Bazley's bounds for two anyons with statistics parameter 1/3 in a trap, with van der Waals repulsion

Two anyons in a plane gain the phase exp(iπα), α = 1/3, on exchange, and their wavefunction vanishes at contact. They have H = ½(p₁² + p₂² + r₁² + r₂²) + V in oscillator units, with V = 50/r⁶ at distance r. E is the lowest level with relative angular momentum α and an unexcited centre of mass.

Bounds are rounded outwards (lower ones down, upper ones up). Gaps come from the printed numbers.

Write the state as f(r) times the free r^(1/3) exp(−r²/4). On f, H = 7/3 + K + V, and means ⟨…⟩ have the weight r^(5/3) exp(−r²/2). Here Krᵏ = k rᵏ − k(k + 2/3) rᵏ⁻², so Kr² = −16/3 + 2r². ⟨Krᵏ⟩ = 0 gives ⟨r²⟩ = 8/3, ⟨r⁴⟩ = 112/9, ⟨r⁶⟩ = 2240/27, ⟨r⁸⟩ = 58240/81 and ⟨r¹⁰⟩ = 1863680/243.

K has eigenfunctions f₀ = 1 and f₁ = 1 − (3/8)r², at 0 and 2, and ⟨f₁²⟩ = ⟨1 − (3/4)r² + (9/64)r⁴⟩ = 1 − 2 + 7/4 = 3/4. If P projects on the first n, Schwarz's inequality gives Bazley's V ≥ P(PV⁻¹P)⁻¹P. K plus this smaller operator is an n × n matrix with all other levels untouched, so its levels are lower bounds. V⁻¹ = r⁶/50 needs
⟨f₀|r⁶|f₀⟩ = ⟨r⁶⟩ = 2240/27
⟨f₀|r⁶|f₁⟩ = ⟨r⁶ − (3/8)r⁸⟩ = 2240/27 − 7280/27 = −560/3
⟨f₁|r⁶|f₁⟩ = ⟨r⁶ − (3/4)r⁸ + (9/64)r¹⁰⟩ = 2240/27 − 14560/27 + 29120/27 = 5600/9.
Normalized, V⁻¹ ≈ [[1.659, −4.311], [−4.311, 16.59]], which is inverted before rounding.
n = 1 gives the level 50/(2240/27) ≈ 0.603 < 2, so E − 7/3 ≥ 0.602.
For n = 2, inverting and adding K gives [[1.8544, 0.4818], [0.4818, 2.1854]], with lowest eigenvalue 2.0199 − √(0.1655² + 0.4818²) ≈ 1.510 < 4, so E − 7/3 ≥ 1.510.

Against the weight's r^(5/3), ⟨r⁻⁶⟩ diverges, so first-order theory gives no upper bound. Here are the bounds on E − 7/3, with gaps relative to V's shift of this level, about 1.73.
n | lower | below the final upper bound
1 | 0.602 | 65%
2 | 1.510 | 13%
4 | 1.640 | 5.5%
8 | 1.686 | 2.8%
16 | 1.7324 | 0.13%
32 | 1.73408 | 0.038%
The last step divides the gap by 0.13/0.038 ≈ 3.4. Inner projections and Rayleigh–Ritz on 24 powers of r, odd ones included and the trial ones starting at r² (0.24 s), give 1.734713 ≤ E − 7/3 ≤ 1.734734. Altogether 4.068046 ≤ E ≤ 4.068068.